Sturmian bounds for H₅⁴⁺ as a trigonal bipyramid

Nuclei 1–3 (charge 1) are at height z = 0, 1.5 from the z axis, at azimuths 0°, 120° and 240°; nucleus 4 (charge 1) is at (0,0,2.5); nucleus 5 (charge 1) is at (0,0,−2.5). They are held fixed. An electron in ℝ³, at distances r₁, …, r₅ from them, has H = −½Δ − 1/r₁ − … − 1/r₅ in atomic units. We enclose its ground energy E.

Bounds are rounded outwards (lower ones down, upper ones up), and the ratios Mv/v up for E's lower bound and down for its upper one. Gaps and percentages of −E come from the printed bounds.

The point group D₃h makes the sites within {1–3} and {4,5} equivalent. The table gives the distances Rᵢⱼ, the potential of the other charges Zⱼ, and ⟨H⟩ (rounded up) in each nucleus's own 1s orbital. Distances, overlaps and matrices are shown rounded, but used unrounded.
site | to 1 | to 2 | to 3 | to 4 | to 5 | Σ Zⱼ/Rᵢⱼ | 1s energy
1 | 0 | 2.60 | 2.60 | 2.92 | 2.92 | 1.46 | −1.93
4 | 2.92 | 2.92 | 2.92 | 0 | 5 | 1.23 | −1.71
Site 1 gives E ≤ −1.93, and merging all 5 units of charge gives E ≥ −12.5.

In the inner product of −½Δ + k²/2, k/rᵢ = Σₙ Pᵢₙ/n, where Pᵢₙ projects on the n² Sturmians of shell n about site i (hydrogen orbitals, all with exponent k). So H ≥ −k²/2 exactly when K = Σ ZᵢPᵢₙ/n is at most k (Birman–Schwinger). Past shell N, replacing 1/n by 1/(N+1) raises K and gives a lower bound on E, while replacing it by 0 gives an upper bound. As Σₙ Pᵢₙ = 1, either leaves a finite matrix.

For N = 1, K ≤ 2.5 + ½Σ ZᵢPᵢ₁, and that sum's nonzero eigenvalues are those of Mᵢⱼ = S(Rᵢⱼ)Zⱼ, with the overlap S(R) = (1+kR)e^(−kR). For a positive v, the top one lies between the least and greatest (Mv)ᵢ/vᵢ (Collatz–Wielandt). At k = 3.05, S(2.60) = 0.0032, S(2.92) = 0.0014 and the rest are under 0.0005. With v = 1 the greatest ratio is 1.010. So K ≤ 2.5 + 1.010/2 ≤ 3.05, and E ≥ −4.65125.
For the upper bound, K ≥ Σ ZᵢPᵢ₁. At k = 1.35, S(2.60) = 0.135, S(2.92) = 0.096 and S(5) = 0.0091. Here are M, with its columns summed over equivalent sites, and a v:
M | 1–3 | 4,5 | v | Mv/v
1 | 1.270 | 0.193 | 2 | 1.366
4 | 0.289 | 1.009 | 1 | 1.587
So K reaches 1.366 ≥ 1.35, and E ≤ −0.91125.

For N = 2, K ≤ 5/3 + Σ Zᵢ(2Pᵢ₁/3 + Pᵢ₂/6). The ground state is positive, hence symmetric, which leaves 6 functions: the 1s, the 2s and the 2p that points away from the centroid, each summed over equivalent sites and divided by the root of their number. With w = kR, overlaps along a bond are e^(−w) times −2w²/3 (1s, 2s), 1+w−2w²/3+w³/3 (2s, 2s), 2w(1+w)/3 (1s, facing 2p), w(1+w−w²)/3 (2s, facing 2p), 1+w−w³/3 (parallel 2pσ) and 1+w+w²/3 (2pπ). At k = 2.4, let G be the Gram matrix, and d be 2.4 − 5/3 divided by 2Zᵢ/3 or Zᵢ/6. Then G ≤ diag(d) proves K ≤ k.
G | 1s on 1–3 | 2s on 1–3 | 2p on 1–3 | 1s on 4,5 | 2s on 4,5 | 2p on 4,5 | d
1s on 1–3 | 1.028 | −0.102 | −0.102 | 0.018 | −0.073 | −0.072 | 1.1
2s on 1–3 | −0.102 | 1.243 | 0.223 | −0.073 | 0.201 | 0.184 | 4.4
2p on 1–3 | −0.102 | 0.223 | 1.236 | −0.043 | 0.110 | 0.129 | 4.4
1s on 4,5 | 0.018 | −0.073 | −0.043 | 1.000 | −0.001 | −0.001 | 1.1
2s on 4,5 | −0.073 | 0.201 | 0.110 | −0.001 | 1.003 | 0.003 | 4.4
2p on 4,5 | −0.072 | 0.184 | 0.129 | −0.001 | 0.003 | 1.003 | 4.4
diag(d) − G has the positive pivots 0.0717, 3.01, 2.97, 0.0900, 3.26 and 3.25, so E ≥ −2.88.

More shells, with k tuned, give these bounds in interval arithmetic. Only functions invariant under D₃h are needed, as the ground state is positive.
N | functions | tail 5/(N+1) | lower | upper | gap/(−E) | time
1 | 2 | 5/2 | −4.52 | −0.95 | 161% | 10 ms
2 | 6 | 5/3 | −2.81 | −1.42 | 63% | 10 ms
3 | 13 | 5/4 | −2.35 | −1.87 | 22% | 10 ms
4 | 24 | 1 | −2.27 | −2.11 | 7.2% | 10 ms
6 | 61 | 5/7 | −2.233 | −2.201 | 1.4% | 20 ms
8 | 124 | 5/9 | −2.226 | −2.211 | 0.68% | 30 ms
12 | 353 | 5/13 | −2.2218 | −2.2175 | 0.19% | 90 ms
16 | 765 | 5/17 | −2.2210 | −2.2188 | 0.099% | 0.5 s
20 | 1413 | 5/21 | −2.2206 | −2.2194 | 0.054% | 2.2 s
From N = 12 to 20 the gap falls like N^−2.5. The upper bound passes site 1's −1.93 by N = 4. An uncertified Ritz calculation in 251 Gaussians gives −2.2201.

A cut only misprices the weight beyond it. Here, uncertified, are the N = 20 trial state's weights ⟨Pᵢₙ⟩ in percent, the Gaussians' ⟨1/rᵢ⟩ = −∂E/∂Zᵢ, and the same derivative of the N = 2 lower bound.
site | n=1 | 2 | 3 | 4 | 5 | 6 | n>6 | ⟨1/rᵢ⟩ | at N=2
1 | 20.5 | 27.5 | 30.7 | 15.7 | 1.3 | 1.5 | 2.8 | 0.633 | 1.13
4 | 4.2 | 11.2 | 27.3 | 34.6 | 15.7 | 2.1 | 4.9 | 0.406 | 0.854
So ⟨−½Δ⟩ ≈ −2.220 + 3×0.633 + 2×0.406 ≈ 0.49. Cutting only some sites from 16 shells to 2 drops the lower bound from −2.221 to −2.433 for {4,5} (9.6% of −E) and −2.375 for {1–3} (6.9%).

Changing the charge of {1–3}, at N = 16:
charge | E
0.25 | [−1.0230, −1.0201]
0.5 | [−1.3674, −1.3655]
0.75 | [−1.7684, −1.7669]
1 | [−2.2210, −2.2188]
1.25 | [−2.7169, −2.7127]
1.5 | [−3.2536, −3.2453]
E is concave in it, with slope −3⟨1/r₁⟩. So the chords from 1 to 0.75 and 1.25 prove 0.60 ≤ ⟨1/r₁⟩ ≤ 0.665.